31 electrons with spin and two valleys in a two-dimensional parabolic dot

N = 31 electrons with spin and two valleys have H = Σ½(pᵢ² + rᵢ²) + ΣV(rᵢⱼ) on ℝ², in oscillator units, with V = 0.25/r for each of 465 pair distances r. E is the ground-state energy.

Bounds are rounded outwards (lower ones down, upper ones up), and the constants in the tangent bound in the safe direction. Gaps come from the printed numbers.

Filling shells gives 4 × 1 + 8 × 2 + 12 × 3 + 7 × 4 = 84 for V = 0, of which 83 is internal. Keeping fractions x of the internal kinetic energy and y of the trap leaves 83√(xy).

Tangent: convexity in r² gives 1/r ≥ 3/(2 × 2.7) − r²/(2 × 2.7³). Over 465 pairs that uses 31 × 0.25/2.7³ ≤ 0.39375 of the trap, so E ≥ 1 + 83√0.60625 + 174.375/2.7, at least 130.20.

Pairs: give them 0.1 of the kinetic energy and 0.46 of the trap, as 0.2p²/31 + 0.46r²/62 + 0.25/r each. Its levels are certified to be at least 0.1582 if even and 0.1592 if odd, and the Young diagram [4⁷,3] allows the most even pairs, (465 − 60)/2 = 202.5. So E ≥ 1 + 83√(0.9 × 0.54) + 202.5 × 0.1582 + 262.5 × 0.1592 ≥ 132.68. Giving them everything, as Hall and Post do, yields 119.20.

Onsager: centre a countercharge 31 on the centre of mass, ρ = 0, with surface density ∝ √(3.4² − ρ²). In the plane its potential is at least 23.25π(1 − ρ²/23.12)/3.4, and its self-energy is 288.3π/3.4. Spreading each electron on a sphere of radius 3.4/√93 costs at most √93/3.4. As field energy is positive, ΣV + 0.46460 × ½Σρᵢ² ≥ 0.25 × (399.583 − 87.927) up to rounding, so E ≥ 1 + 83√0.53540 + 77.914, at least 139.64.

From above, average the C(16, 7) determinants of least quanta at internal frequency Ω. By relative quanta q, with 1/r in units of √(πΩ/2):
q | pairs | ⟨1/r⟩ | product
0 | 5541/64 | 1 | 86.578
1 | 2485/16 | 1/2 | 77.656
2 | 5121/64 | 1/2 | 40.008
3 | 181/2 | 3/8 | 33.938
4 | 1959/64 | 3/8 | 11.479
5 | 315/16 | 5/16 | 6.152
6 | 147/64 | 5/16 | 0.718
The sum is 256.529, so the energy is 1 + 41.5(Ω + 1/Ω) + 80.378√Ω, and Ω = 0.68 gives E ≤ 156.54.

Relative to the shift 156.54 − 84, the gaps are 36% for the tangent, 33% for pairs and 23% for Onsager, so 139.64 ≤ E ≤ 156.54.

For other N:
N | free | tangent point | tangent bound | radius | Onsager | Ω | upper
15 | 29 | 2.2 | 41.43 | 2.9 | 42.10 | 0.73 | 48.75
30 | 80 | 2.65 | 123.59 | 3.4 | 132.23 | 0.68 | 148.44
32 | 88 | 2.7 | 136.91 | 3.45 | 147.17 | 0.68 | 164.75
62 | 232 | 3.2 | 390.29 | 4.05 | 439.25 | 0.63 | 479.38